Stretching zero-point energy of HNSi

Consider the 2 bonds of HNSi, leaving out all other motion: 1 is N–Si (1.549 Å, a = 1.76 Å⁻¹); 2 is N–H (1.000 Å, a = 2.12 Å⁻¹). With Δrᵢ a bond's extension and aᵢ its Morse parameter, let xᵢ = aᵢΔrᵢ ∈ ℝ, pᵢ = −i∂/∂xᵢ and yᵢ = 1 − exp(−xᵢ). Wilson's kinetic matrix and B3LYP/def2-TZVPP force constants, rounded and without couplings under 0.4%, give symmetric matrices g and f. In cm⁻¹, H = p·gp + y·fy, with

p·gp = 5.6p₁² + 80.6p₂² − 9p₁p₂,
y·fy = 72500y₁² + 43400y₂² − 2000y₁y₂.

Bound its lowest eigenvalue E. All claims are about this model, not about experiment.

Bounds, including any figure marked "at least" or "at most", are rounded outwards (lower ones down, upper ones up); within lower bounds, ε and d·η/2 are rounded up, and the bonds' energies down, while the full N is shrunk slightly. The percentages below come from the printed numbers.

Uncoupled, each bond would be a Morse oscillator with energy √(gᵢᵢfᵢᵢ) − gᵢᵢ/4, in all 635.781 + 1850.155 = 2485.936. Since |2gᵢⱼpᵢpⱼ| ≤ ε(gᵢᵢpᵢ² + gⱼⱼpⱼ²) for ε = |gᵢⱼ|/√(gᵢᵢgⱼⱼ), and likewise for f, paying for the cross terms leaves the shares (0.788, 0.788) of the gᵢᵢ and (0.982, 0.982) of the fᵢᵢ. So E ≥ 559.4 + 1629.36 = 2188.76, and with one quantum in bond 1 the next level is at least 3300.95.

Completing a square with any vector field F(x) gives p·gp ≥ div F − F·g⁻¹F. Take F = N(y − η) for a matrix N with diagonal d, so that div F = Σdᵢ(1 − yᵢ), and put η = f⁻¹d/2. What remains is a quadratic form, and

E ≥ tr N − d·η/2 whenever f − Nᵀg⁻¹N ⪰ 0.

For N = diag(508.9, 1734.2) that matrix has the pivots 24100, 3.51, and E ≥ 2243.1 − 18.37. The choice N = √(gf) makes the matrix vanish. Its trace is half the sum of the harmonic frequencies 1239.8, 3757.0, which before their rounding is at least 2498.406. It has d = (630.40, 1868.01) and η = (0.00465, 0.0216), whose unrounded values give d·η/2 ≤ 21.665. A rounded version that passes the test exactly is N = [630.4, −80.41; −162.84, 1868], which gives 2476.735.

From above, take the product of exp(−bᵢ(1 − mᵢ)xᵢ + bᵢyᵢ), with b = (113.8, 23.2) and means ⟨y⟩ = m = (0.00469, 0.0217). Its energy is 1231.82 (kinetic) + 1232.10 (variances) + 21.83 (m·fm). Ritz's method multiplies it by polynomials in y. Each distance below is to the best opposite bound, 2476.77084 or 2476.77130, relative to the anharmonic correction 21.665.

method | bound | distance | time
N diagonal | ≥ 2224.73 | 1160% | 20 ms
N full (4 entries) | ≥ 2476.741 | 0.14% | 2 ms
degree 0 (1 function) | ≤ 2485.8 | 42% | 10 ms
degree 2 (6 functions) | ≤ 2476.94 | 0.78% | 10 ms
degree 4 (15 functions) | ≤ 2476.7736 | 0.013% | 10 ms
degree 6 (28 functions) | ≤ 2476.77130 | 0.0021% | 10 ms

Temple's inequality, with the variance 0.3760 at degree 6 and the next level's bound 3300.95, gives E ≥ 2476.77084. That beats the full N. So 2476.77084 ≤ E ≤ 2476.77130 for HNSi, and the uncoupled value is too high by at least 9.1.

Relative to the diagonal, bonds 1 and 2 are coupled by −0.212 in g and −0.018 in f, and their y's have correlation −0.086 in the Ritz state. Ignoring it costs at most 260 from below (N diagonal) and at most 9.1 from above (a product).

For other masses, recalculate the full N, and the Ritz value at degree 6 with b and m adapted to the new g. A deuteron on bond 2 makes g₂₂ = 43.04 and 1975.193 ≤ E ≤ 1975.243.

Gaps and ratios use the printed bounds unless stated. Intermediate decimals and uncertified values are each rounded from full precision. The final lower bound is from Temple's inequality. The rounded N that is printed proves less.